Two electrons in an elliptic quantum dot

Two electrons in a trap with frequencies 1 and 2 have the relative Hamiltonian H = p² + ¼[x² + 4y²] + λ/r on ℝ², in oscillator units, with λ = 6. E₁ ≤ E₂ ≤ … are its triplet levels that are odd in x and even in y.

Bounds, including ρ, are rounded outwards (lower ones down, upper ones up). Gaps come from the printed numbers.

At λ = 0, the levels (i + ½) + 2(j + ½), with i odd and j even, begin with 2.5 at (1, 0), 4.5 at (3, 0), 6.5 at (1, 2), 6.5 at (5, 0), 8.5 at (3, 2), 8.5 at (7, 0) and 10.5 at (1, 4). The tangent 6/r ≥ 9/2.53 − 3r²/2.53³ takes 0.7410 off each squared trap frequency, leaving modes 0.5089 and 1.8053. So E₁ ≥ 5.223 from 3.5573 + 1.5 × 0.5089 + 0.5 × 1.8053 and E₂ ≥ 6.241 from 3.5573 + 3.5 × 0.5089 + 0.5 × 1.8053.

Trial functions are rᵏ cos lθ exp(−0.35r²), with θ the angle from the x axis and |l| ≤ k ≤ D. H sends rᵏ to (l² − k²)rᵏ⁻² + λrᵏ⁻¹ + (1.4k + 1.4)rᵏ + (0.51 − 0.75 cos²θ)rᵏ⁺², and between l = 1, 3 and 5, cos²θ has diagonal 3/4, 1/2, 1/2 and couplings 1/4 and 1/4.

Levels rise with λ, and if Eₙ₊₁ ≥ ρ, a state with mean η < ρ and variance σ² proves Eₙ ≥ η − σ²/(ρ − η). So start from E₇ ≥ 10.5, and raise λ while the Ritz value of E₆ (D = 28) stays under that.
λ | Ritz values just below η | η − σ²/(ρ − η) | from here on
4.4 | 6.68, 8.36, 8.65, 10.11 | 10.4607 − (8.0×10⁻¹⁰)/(10.5 − 10.4607) | E₆ ≥ 10.46
5.2 | 5.32, 7.03, 8.68, 9.00 | 10.3957 − (1.1×10⁻¹⁰)/(10.46 − 10.3957) | E₅ ≥ 10.395
6 | 5.68, 7.38, 9.00 | 9.3332 − (2.3×10⁻¹¹)/(10.395 − 9.3332) | E₄ ≥ 9.333

At λ = 6, take ρ = 9.333. On the lowest three Ritz vectors, each negative eigenvalue μ of H − ρ against (H − ρ)² gives one of Lehmann's lower bounds ρ + 1/μ, from E₃ down. E₁'s gap is relative to its Coulomb shift 3.18.
D | functions | E₃ | E₂ | E₁ | σ² for E₁ | gap | time
4 | 6 | [6.51, 9.73] | [5.48, 7.97] | ≤ 5.756 | 0.38 | – | 8 ms
6 | 12 | [7.25, 9.20] | [5.66, 7.49] | [3.78, 5.69] | 0.062 | 60% | 9 ms
8 | 20 | [8.01, 9.05] | [7.28, 7.40] | [5.6737, 5.6758] | 0.0067 | 0.066% | 10 ms
12 | 42 | [8.969, 8.999] | [7.37618, 7.37699] | [5.675116, 5.675127] | 3.9×10⁻⁵ | 0.00035% | 30 ms
16 | 72 | [8.99774, 8.99805] | [7.3768720, 7.3768769] | [5.675124366, 5.675124404] | 1.4×10⁻⁷ | 1.2×10⁻⁶% | 40 ms
For E₁ alone, ρ = 6.241 would have served too. E₁'s trial state has weights 0.8381, 0.1471, 0.0138, 0.0010 in l = 1, 3, 5, 7, and under 0.0001 in each other l.